A sum of squares for three coupled anharmonic coordinates

(a) A particle in three dimensions has H = −∇² + V with V = 2x²y² + y⁴/4 + y²z + 4x² + xz + 9z² (ħ²/2m = 1). E₀ is its lowest energy. Enclose E₀ between a sum of squares and a Gaussian.
(b) As in (a), with V = 2x²y² + y⁴/4 + y²z + 4x² + 4xz + 9z².
(c) As in (a), with V = 2x²y² + y⁴/4 + y²z + 4x² + 9xz + 9z².

Bounds are rounded outwards (lower ones down, upper ones up). Gaps and percentages come from the rounded numbers as printed.

(a) For any real vector field W, H = ΣAᵢ†Aᵢ + U with Aᵢ = ∂ᵢ + Wᵢ and U = V + div W − |W|². So E₀ ≥ min U.

W = (x, y, z) has div W = 3 and |W|² = x² + y² + z², so
  U = 2x²y² + y⁴/4 + y²z + 3x² + xz − y² + 8z² + 3
    = (1/4)(y² + 2z − 2)² + 2x²y² + 3(x + z/6)² + (83/12)(z + 12/83)² + 154/83
and E₀ ≥ 154/83 > 1.85.

W = (23x/12, y/2, 8z/3) has div W = 61/12 and |W|² = 529x²/144 + y²/4 + 64z²/9, so
  U = 2x²y² + y⁴/4 + y²z + 47x²/144 + xz − y²/4 + 17z²/9 + 61/12
    = (1/4)(y² + x/6 + 2z − 13/25)² + 2(xy − y/48)² + (23/72)(x + 30z/23 + 39/575)² + 263y²/28800 + (143/414)(z + 369/550)² + 8017/1650
and E₀ ≥ 8017/1650 > 4.85.

Upper bound. Let ψ² be Gaussian with covariance C = [[α, 0, κ], [0, β, 0], [κ, 0, δ]] and mean (x₀, 0, z₀), so that its kinetic energy is tr C⁻¹/4. Here ⟨V⟩ = 2x₀²β + 2αβ + 3β²/4 + z₀β + 4x₀² + 4α + x₀z₀ + κ + 9z₀² + 9δ. With α = 1/4, β = 1/2, δ = 1/6, κ = −1/150, x₀ = 0 and z₀ = −1/40, E₀ ≤ (1875/1873 + 1/2 + 5625/3746) + (1/4 + 3/16 − 1/80 + 1 − 1/150 + 2409/1600) < 5.93.

So 4.85 ≤ E₀ ≤ 5.93, a gap of 18% of the zero-point energy. Numerically (uncertified) E₀ ≈ 5.886. On the same scale the lower bounds 1.85 and 4.85 miss it by 69% and 18%, and the upper by 0.75%.

(b) W = (x, y, z) has div W = 3 and |W|² = x² + y² + z², so
  U = 2x²y² + y⁴/4 + y²z + 3x² + 4xz − y² + 8z² + 3
    = (1/4)(y² + 2z − 2)² + 2x²y² + 3(x + 2z/3)² + (17/3)(z + 3/17)² + 31/17
and E₀ ≥ 31/17 > 1.823.

W = (3x/2, y/2, 5z/2) has div W = 9/2 and |W|² = 9x²/4 + y²/4 + 25z²/4, so
  U = 2x²y² + y⁴/4 + y²z + 7x²/4 + 4xz − y²/4 + 11z²/4 + 9/2
    = (1/4)(y² + x + 2z − 3/5)² + 2(xy − y/8)² + (3/2)(x + z + 1/10)² + 3y²/160 + (1/4)(z + 3/5)² + 861/200
and E₀ ≥ 861/200 = 4.305.

Upper bound. Here ⟨V⟩ = 2x₀²β + 2αβ + 3β²/4 + z₀β + 4x₀² + 4α + 4x₀z₀ + 4κ + 9z₀² + 9δ. With α = 1/4, β = 1/2, δ = 1/6, κ = −1/30, x₀ = 1/75 and z₀ = −1/30, E₀ ≤ (75/73 + 1/2 + 225/146) + (5629/22500 + 3/16 − 1/60 + 5629/5625 − 152/1125 + 151/100) < 5.866.

So 4.305 ≤ E₀ ≤ 5.866, a gap of 27% of the zero-point energy. Numerically (uncertified) E₀ ≈ 5.8290. On the same scale the lower bounds 1.823 and 4.305 miss it by 69% and 26%, and the upper by 0.63%.

(c) W = (x, y, z) has div W = 3 and |W|² = x² + y² + z², so
  U = 2x²y² + y⁴/4 + y²z + 3x² + 9xz − y² + 8z² + 3
    = (1/4)(y² + x + 2z − 7/3)² + 2(xy − y/8)² + (11/4)(x + 16z/11 + 7/33)² + 13y²/96 + (13/11)(z + 7/26)² + 223/156
and E₀ ≥ 223/156 > 1.42.

W = (x, y/2, 3z/2) has div W = 3 and |W|² = x² + y²/4 + 9z²/4, so
  U = 2x²y² + y⁴/4 + y²z + 3x² + 9xz − y²/4 + 27z²/4 + 3
    = (1/4)(y² + 4x/3 + 2z − 1)² + 2(xy − y/6)² + (23/9)(x + 3z/2 + 3/23)² + 7y²/36 + 249/92
and E₀ ≥ 249/92 > 2.70.

W = (5x/3 + 11z/12 − 1/120, 2y/3, 11x/12 + 8z/3 + 1/6) has div W = 5 and |W|² = 521x²/144 + 143xz/18 + 4y²/9 + 1145z²/144 + 5x/18 + 629z/720 + 401/14400, so
  U = 2x²y² + y⁴/4 + y²z + 55x²/144 + 19xz/18 − 4y²/9 + 151z²/144 − 5x/18 − 629z/720 + 71599/14400
    = (1/4)(y² + 7x/8 + 2z − 169/180)² + 2(xy − 7y/64)² + (439/2304)(x + 208z/439 + 766/2195)² + 11y²/10240 + (41/7024)(z + 239/1230)² + 314057/66420
and E₀ ≥ 314057/66420 > 4.72.

Upper bound. Here ⟨V⟩ = 2x₀²β + 2αβ + 3β²/4 + z₀β + 4x₀² + 4α + 9x₀z₀ + 9κ + 9z₀² + 9δ. With α = 3/10, β = 2/5, δ = 1/5, κ = −1/10, x₀ = 1/25 and z₀ = −1/25, E₀ ≤ (1 + 5/8 + 3/2) + (754/3125 + 3/25 − 2/125 + 754/625 − 1143/1250 + 1134/625) < 5.58.

So 4.72 ≤ E₀ ≤ 5.58, a gap of 16% of the zero-point energy. Numerically (uncertified) E₀ ≈ 5.530. On the same scale the lower bounds 1.42, 2.70 and 4.72 miss it by 74%, 51% and 15%, and the upper by 0.90%.